Certifying the spin gap of a C₁₂H₁₂ non-Kekulé diradical with one pentagon in the Pariser–Parr–Pople model

The molecule is C₁₂H₁₂, with the SMILES [CH2]C(=C)C1=CC=C(C([CH2])=C)C1=C. Its 12 carbons, numbered in that order, have one π orbital each, and the 12 bonds are 1–2–3, 4–5–6–7–8–9, 11–12, 2–4, 4–11, 7–11 and 8–10. The Hamiltonian is H = −t Σ hᵢⱼ + U Σ nᵢ↑nᵢ↓ + Σ Vᵢⱼ(nᵢ − 1)(nⱼ − 1), where hᵢⱼ = Σσ (c†ᵢσ cⱼσ + h.c.) hops along a bond. Here t = 2.4 eV and U = 11.13 eV. The geometry is idealized as flat, with bonds of 1.4 Å, regular rings, radial bonds from the rings and 120° angles in the chains; 1–2–4–5 and 6–7–8–10 are trans. The last sum has each pair of atoms once. At r Å apart, Vᵢⱼ is the Mataga–Nishimoto form U/(1 + Ur/14.4) rounded to 0.01 eV, which at the shortest distances gives 5.35 eV at 1.40 Å, 4.05 eV at 2.265 Å and 3.87 eV at 2.425 Å.

For 12 π electrons in this finite lattice model, E(S) is the lowest energy with total spin S. Which spin lies lowest, and by how much?

Bounds are rounded outwards (lower ones down, upper ones up). Gaps and ratios come from the rounded numbers.

The Hückel levels are −5.725, −4.325, −3.175, −2.400, −1.068, 0 (twice), 0.541, 2.993, 3.050, 4.800 and 5.309 eV, so 12 free electrons leave an open shell, with two in the two orbitals at 0 eV. That level is spanned by |1⟩ − |3⟩ and |9⟩ − |10⟩, which share no atom. The odd ring on atoms 4, 5, 6, 7 and 11 puts the graph outside Lieb's theorem. The table has the first four of the seven possible spins.

S | multiplets | free electrons | E(S) ≤ (Lanczos vector)
0 | 226,512 | −33.39 | −20.1303
1 | 382,239 | −33.39 | −20.0974
2 | 196,625 | −31.78 | −19.4518
3 | 44,044 | −26.38 | −15.8639

The trial states suggest Δ = E(1) − E(0) ≈ 0.0329 eV, but a positive lower bound on Δ needs a lower bound on E(1) above −20.1303 eV. We minimize ⟨H⟩ over moments for which ⟨A†B⟩ is a positive semidefinite matrix, and verify the dual solution in interval arithmetic. The sector enters as ⟨A†Z⟩ = 0 for Z = Σnᵢ − 12 and the total Sᶻ − S and S⁺, which annihilate a multiplet's top state. Moments are averaged over the symmetry (1↔10, 2↔8, 3↔9, 4↔7, 5↔6). Rung 0 draws A and B from 1, cᵢσ, nᵢ, nᵢ↑nᵢ↓, cᵢ↑cᵢ↓ and the spins Sᵢ, and each later rung adds a family, all together with adjoints, spin-rotated images and i ↔ j.

rung | added | moments | seconds | E(0) ≥ | E(1) ≥ | Δ ≥ | Δ ≤
0 | – | 261 and 474 | 0.5 | −33.0394 | −33.0394 | −12.9091 | 12.9420
1 | nᵢ↓cᵢ↑ on the 12 atoms | 364 and 680 | 0.7 | −24.0996 | −23.7226 | −3.5923 | 4.0022
2 | c†ᵢσ cⱼσ′ and cᵢσ cⱼσ′ on the 12 bonds | 794 and 1816 | 8.3 | −22.3727 | −22.0926 | −1.9623 | 2.2753
3 | Sᶻᵢcⱼ↑ + S⁻ᵢcⱼ↓ on the 12 bonds | 1137 and 2502 | 15 | −21.2449 | −21.1314 | −1.0011 | 1.1475
4 | nᵢcⱼ↑ on the 12 bonds | 1684 and 3613 | 38 | −21.0627 | −20.9705 | −0.8402 | 0.9653

No rung proves Δ > 0: the last leaves 0.8731 eV between the bounds on E(1), which is 27 times the expected gap. The differences of each rung's two lower bounds, 0.3770, 0.2801, 0.1135 and 0.0922 eV from rung 1 on, are only estimates. At rung 2, a rotation-invariant mixture with only ⟨S²⟩ ≥ 2 has 794 moments and gives E(1) ≥ −22.3887 eV, a loss of 0.2961 eV. Keeping Sᶻ = 1 but dropping the condition on S⁺ gives −22.1250 eV, a loss of 0.0324 eV.

Some uncertified moments at rung 4, beside the symmetry-averaged trial states', are:

moment | S = 0, optimum | S = 0, trial | S = 1, optimum | S = 1, trial
⟨Sᶻ₁⟩ | 0.000 | 0.000 | 0.243 | 0.287
⟨Sᶻ₂⟩ | 0.000 | 0.000 | −0.056 | −0.078
⟨Sᶻ₃⟩ | 0.000 | 0.000 | 0.244 | 0.286
⟨Sᶻ₄⟩ | 0.000 | 0.000 | 0.038 | 0.020
⟨Sᶻ₅⟩ | 0.000 | 0.000 | 0.005 | −0.020
⟨Sᶻ₁₁⟩ | 0.000 | 0.000 | −0.012 | −0.012
⟨Sᶻ₁₂⟩ | 0.000 | 0.000 | 0.065 | 0.021
⟨h₁₂⟩ | 1.109 | 1.145 | 1.113 | 1.150
⟨h₂₃⟩ | 1.108 | 1.145 | 1.112 | 1.150
⟨h₂₄⟩ | 0.830 | 0.710 | 0.814 | 0.691
⟨h₄₅⟩ | 1.193 | 1.346 | 1.179 | 1.361
⟨h₄,₁₁⟩ | 0.787 | 0.642 | 0.799 | 0.646
⟨h₅₆⟩ | 1.056 | 0.883 | 1.063 | 0.857
⟨h₁₁,₁₂⟩ | 1.362 | 1.524 | 1.345 | 1.520
electrons per orbital at −2.400 | 1.820 | 1.796 | 1.816 | 1.791
electrons per orbital at −1.068 | 1.633 | 1.717 | 1.585 | 1.731
electrons per orbital at 0.000 | 0.965 | 1.000 | 0.979 | 1.000
electrons per orbital at 0.541 | 0.494 | 0.346 | 0.513 | 0.337

For the plain Hubbard model on the same graph, in units of t, the first rungs give these lower bounds on Δ.

model | E(0) ≤ | E(1) ≤ | difference | rung 1 | rung 2 | rung 3
Hubbard, U = 1t | −11.367 | −11.361 | 0.006 | −0.240 | −0.218 | −0.081
Hubbard, U = 2t | −9.293 | −9.281 | 0.012 | −0.629 | −0.555 | −0.215
Hubbard, U = 4t | −6.397 | −6.383 | 0.014 | −1.113 | −0.978 | −0.395